Which importance score picks the best cubic operators: CH₃S···Cl···H with Cl 3.27 Å from S and 1.43 Å from H7 (doublet), in STO-3G

The reacting complex CH₃S···Cl···H, with Cl 3.27 Å from S and 1.43 Å from H7, in a straight line. Its nuclei are fixed at these points, in Å:
Cl 0.278 1.935 0
S −0.844 −1.137 0
C 0.79 −1.942 0
H4 1.337 −1.661 0.895
H5 1.337 −1.661 −0.895
H6 0.603 −3.011 0
H7 0.768 3.278 0
We keep 21 electrons in 16 localized ROHF/STO-3G orbitals of the doublet, and freeze 22 core electrons. Filled in Hartree–Fock: 1 = s(Cl), 2 = p(Cl), 3 = pz(Cl), 4 = σ(Cl–H7), 5 = s(S), 6 = pz(S), 7 = σ(S–C), 8 = σ(C–H4), 9 = σ(C–H5), 10 = σ(C–H6). Half filled: 11 = p(S). Empty: 12 = σ*(Cl–H7), 13 = σ*(S–C), 14 = σ*(C–H4), 15 = σ*(C–H5), 16 = σ*(C–H6).

H is the Hamiltonian in these orbitals, defined by its integrals rounded to doubles, and E₀ is its lowest doublet energy, in this finite basis and not the continuum. Energies are in millihartree, measured from the Hartree–Fock energy, rounded to −887.42438 hartree. Hartree–Fock means the solution that our iterations reach, which need not be the lowest. Bounds are proved, rounding errors included, and other numbers are only computed. The bounds are rounded outwards, and the windows between them come from the printed numbers. A solve can stop short of its optimum, usually by under 0.1 millihartree, so two solves of the same program can differ slightly.

A lower bound L comes from a semidefinite program that writes H − L as a sum of squares, plus terms that vanish at this electron number and spin. The P, Q and G conditions supply the squares O†O in which O is a sum of terms a_p a_q (P), of terms a†_p a†_q (Q), or of terms a†_p a_q and a constant (G). The T2′ condition supplies (C + u)†(C + u) + (C + v)(C + v)†, whose three-body parts cancel. Here C is a sum of cubic terms a†_p a_q a_r, and u and v are sums of single annihilators. We take the state with S_z = S, and use the terms of T2′ that change S_z by ½. The dual program minimizes the energy over one- and two-electron density matrices that give the vanishing terms a zero mean and no allowed square a negative one. No real state need have these relaxed density matrices. A square's mean is a quadratic form in its coefficients, so each condition says that this form's matrix has no negative eigenvalue. To write it, we normal-order the terms with respect to Hartree–Fock, and count distinct products of spin-orbital operators as orthonormal.

An upper bound comes from a trial state, for which we try two or more choices of orbitals and starting point, suggested by a rough solve with T2′, and keep the most promising. Apart from the bound, we compute the state's second-order perturbation correction, from a random sample of its terms if there are too many to sum.

A selected-CI trial state of about 200,000 determinants in natural orbitals gives E₀ ≤ −115.3, and second-order perturbation theory would lower its energy by less than 0.01. P, Q and G give E₀ ≥ −141.2, so the window between the bounds is 25.9 wide.

The whole T2′ matrix has rows for 16³ = 4096 index triples pqr. It gives E₀ ≥ −115.8, a window of 0.5. We now start from no triples, and add them in batches. In each round every score below proposes the remaining triples that it ranks highest, we solve with each proposal, and we keep the one that gains most. The batches' sizes are drawn at random, first as 2% to 4% of all triples and then as 45% to 90% of those that we have, and rounded to one figure. We stop once we have 97% of the whole matrix's gain, or when the next batch, before rounding, would take us past 70% of its triples. The triples pqr and prq go together, with the larger of their scores. We work out the scores with energies in hartree, and add 10⁻⁷ d_p d_q d_r to break ties. Here d_p is how far the trial state's occupation of p lies from Hartree–Fock's, plus 1 if p is half filled, and Γ_ps,qr = Σ_στ ⟨a†_pσ a†_sτ a_rτ a_qσ⟩ is the two-electron density matrix.
- median change: the median of d_p, d_q and d_r.
- occupied indices: how many of p, q and r are occupied in Hartree–Fock.
- occupied annihilators: how many of q and r are occupied in Hartree–Fock.
- exchange: the exchange integral (pq|qp) times d_r.
- trial Γ: the sum of Γ_ps,qr² over s in the trial state, for p and s different from q and r.
- discrepancy: the sum over s of the squared difference between the present relaxed Γ_ps,qr and the trial state's.

In order of the orbitals, d = 0.006, 0.000, 0.000, 0.039, 0.006, 0.002, 0.034, 0.022, 0.022, 0.023, 1.001, 0.046, 0.041, 0.022, 0.022, 0.022.

Before trying a change, we find the lowest and the fifth-lowest eigenvalue of the enlarged T2′ matrix at the present relaxed density matrices, in thousandths. A negative eigenvalue is a violation, and any above −0.05 is shown as 0. For each proposal we also give its two highest triples, and its commonest patterns. A pattern such as e†ff says that p is an empty valence orbital and q and r are filled, and h is half filled.

Round 1, with a batch of at most 200 triples.
score | highest triples | patterns | lowest eigenvalue | fifth
median change | (11,11,11) (11,12,11) | f†he 13%, h†fe 13%, e†fh 13% | −4.4 | −1.9
occupied indices | (11,11,11) (4,11,11) | f†fh 54%, h†ff 26%, h†fh 10% | −1.2 | −0.3
occupied annihilators | (11,11,11) (12,11,11) | f†fh 35%, e†fh 29%, h†ff 18% | −1.0 | 0
exchange | (9,11,9) (8,11,8) | f†fh 28%, f†fe 19%, e†he 11% | −3.0 | −1.4
trial Γ | (4,12,12) (12,4,4) | e†ff 39%, f†ee 30%, f†fe 12% | −8.7 | −4.3
discrepancy | (8,8,6) (9,9,6) | f†ff 52%, f†fh 13%, f†ee 12% | −8.6 | −2.3
Gains (here and below, from the unrounded bounds), largest first: trial Γ 5.9, discrepancy 1.0, exchange 0.14, median change 0.05, occupied indices 0.01, occupied annihilators 0.00.
The best proposal makes 199 triples and gives E₀ ≥ −135.3, a window of 20.0.

Round 2, with a batch of at most 200 triples.
score | highest triples | patterns | lowest eigenvalue | fifth
median change | (11,11,11) (11,12,11) | e†he 14%, h†fe 13%, e†fh 12% | −6.6 | −4.5
occupied indices | (11,11,11) (4,11,11) | f†fh 55%, h†ff 26%, h†fh 10% | −4.1 | −2.9
occupied annihilators | (11,11,11) (12,11,11) | f†fh 35%, e†fh 30%, h†ff 17% | −5.0 | −2.7
exchange | (9,11,9) (8,11,8) | f†fh 28%, f†fe 20%, e†he 11% | −9.2 | −6.4
trial Γ | (5,12,11) (8,16,15) | e†ff 31%, f†he 18%, f†ee 16% | −9.8 | −7.4
discrepancy | (9,9,6) (8,8,6) | f†ff 66%, f†fh 13%, h†fh 10% | −9.6 | −7.1
Gains, largest first: trial Γ 8.6, discrepancy 7.5, exchange 4.5, occupied annihilators 2.1, occupied indices 1.7, median change 1.3.
The best proposal makes 398 triples and gives E₀ ≥ −126.7, a window of 11.4.

Round 3, with a batch of at most 300 triples.
score | highest triples | patterns | lowest eigenvalue | fifth
median change | (11,11,11) (11,12,11) | e†fe 19%, e†ee 15%, h†fe 13% | −8.2 | −6.3
occupied indices | (11,11,11) (4,11,11) | f†fh 43%, f†ff 33%, h†ff 13% | −4.8 | −3.9
occupied annihilators | (11,11,11) (12,11,11) | f†fh 39%, e†fh 21%, h†ff 11% | −6.6 | −3.9
exchange | (9,11,9) (8,11,8) | f†fh 27%, f†fe 15%, f†ff 14% | −10.7 | −7.8
trial Γ | (7,13,6) (12,11,1) | e†ff 19%, f†ee 17%, f†fe 12% | −4.3 | −2.8
discrepancy | (9,9,6) (8,8,6) | f†ff 46%, f†fe 16%, h†fe 10% | −8.6 | −5.9
Gains, largest first: discrepancy 4.9, exchange 4.8, median change 2.1, trial Γ 1.9, occupied indices 1.8, occupied annihilators 1.5.
The best proposal makes 698 triples and gives E₀ ≥ −121.8, a window of 6.5.

Round 4, with a batch of at most 400 triples.
score | highest triples | patterns | lowest eigenvalue | fifth
median change | (12,11,11) (4,11,11) | e†fe 26%, e†ee 11% | −3.3 | −2.4
occupied indices | (4,11,11) (7,11,11) | f†ff 47%, f†fh 36%, h†ff 15% | −3.2 | −1.9
occupied annihilators | (12,11,11) (4,11,11) | f†fh 31%, f†ff 27%, e†ff 15% | −3.5 | −2.8
exchange | (14,14,11) (15,15,11) | f†fe 24%, f†fh 15%, e†fe 15% | −4.5 | −3.7
trial Γ | (11,9,5) (11,8,5) | f†fe 18%, e†fe 18%, e†ff 16% | −4.2 | −2.9
discrepancy | (6,16,11) (11,9,6) | f†ff 21%, f†fe 19%, h†fe 12% | −5.9 | −3.5
Gains, largest first: exchange 3.7, discrepancy 3.0, trial Γ 2.2, occupied annihilators 1.2, occupied indices 1.1, median change 0.99.
The best proposal makes 1097 triples and gives E₀ ≥ −118.1, a window of 2.8.

Round 5, with a batch of at most 800 triples.
score | highest triples | patterns | lowest eigenvalue | fifth
median change | (12,11,11) (4,11,11) | f†fe 24%, f†ff 18%, e†fe 15% | −2.2 | −1.3
occupied indices | (4,11,11) (9,11,11) | f†ff 76%, f†fh 14% | −0.6 | −0.4
occupied annihilators | (12,11,11) (4,11,11) | f†ff 44%, e†ff 27%, f†fh 14% | −1.6 | −0.5
exchange | (2,13,1) (5,13,6) | f†fe 30%, f†ff 26%, e†fe 17% | −2.1 | −1.6
trial Γ | (11,9,5) (11,8,5) | f†fe 22%, e†ff 19%, e†fe 15% | −2.6 | −2.4
discrepancy | (6,16,11) (11,9,6) | f†ff 21%, f†fe 17%, e†ff 15% | −3.0 | −2.1
Gains, largest first: trial Γ 2.1, discrepancy 1.7, exchange 1.3, median change 0.81, occupied annihilators 0.60, occupied indices 0.55.
The best proposal makes 1897 triples and gives E₀ ≥ −116.0, a window of 0.7.

So 46% of the triples gain 25.2 of the possible 25.4, or 99%.